Ground state of 11 particles with the Yukawa repulsion exp(−2r)/r in a 3D quartic trap

11 identical classical particles move in 3 dimensions, each with the energy U = ρ⁴/4 at distance ρ from the centre. Each of the 55 pairs adds v = exp(−2r)/r, with r the straight-line distance. Enclose the lowest energy E₀ over all configurations.

Bounds are rounded outwards (lower ones down, upper ones up). Gaps come from the printed bounds.

The tangent in r² at r = 1.41 gives v ≥ 0.12301 − 0.040614r² (rounded outwards). As Σ_pairs r² ≤ 11 Σρ², each particle is left with U − 0.446754ρ² ≥ −0.19959, and E₀ ≥ 4.57.

The best of 600 numerical descents (point group C2v), with its particles grouped by ρ, and with distances and energies from the unrounded positions:
particles | ρ | nearest r | ΣU | Σv within
11 | 0.99 to 1.02 | 0.99 to 1.05 | 2.7584 | 3.2984
The total, verified and rounded up, gives E₀ ≤ 6.057.

Let K(x, x′) = Σ_m K_m(ρ, ρ′) P_m(cos γ), with Legendre polynomials of the angle γ at the centre. If each K_m is a positive semidefinite form in a few functions of ρ, then Σ_ij K, with i = j included, is a sum of squares. Subtracting it and sharing the one-body terms among the pairs gives E₀ ≥ 55 min [v − 2K(x, x′) + W(x) + W(x′)] with W = [U − K(x, x)]/10. With functions adapted to the trial configuration above, a semidefinite program picks K at sampled positions, and the minimum is then bounded rigorously on small cells, and far out by the growth of U. Its dual, the relaxed optimum, is a pair distribution that no configuration need have. The table gives its (uncertified) particle count and mean ρ. Gaps are relative to 11a|v′(a)| = 4.56, with a = 0.991 the median nearest distance.
functions for m = 0, 1, … | relaxed optimum | lower bound | gap | seconds
3 1 1 | 11 at 0.96 | 5.270 | 17% | 4.2
3 2 1 1 | 11 at 1 | 5.895 | 3.6% | 5.0
4 2 2 1 1 1 | 11 at 1 | 5.991 | 1.4% | 5.0
5 3 3 2 2 1 1 | 11 at 1 | 5.991 | 1.4% | 5.1
5 4 3 3 2 2 2 1 1 0 1 | 11 at 1 | 5.996 | 1.3% | 4.8

A harmonic costs nothing on a thin shell where its own sum vanishes. On the trial's largest row, the unrounded angles give Σ_ij P_m(cos γ) = 0.001, 0.09, 0.24, 1.3, 13.98, 36.35, 3.29, 2.43, 8.06, 12.87 for m = 1 to 10. Of the best kernel's gap of 0.061 (with shares from unrounded values), 44% is the trial's Σ_ij K, led by m = 4 (17%), m = 3 (11%), m = 2 (8%) and m = 7 (5%). Passing from sampled positions to whole cells loses 2%, and the rest is pairs above the minimum.

In all, 5.996 ≤ E₀ ≤ 6.057, a gap of 1.3% against the tangent's 33%.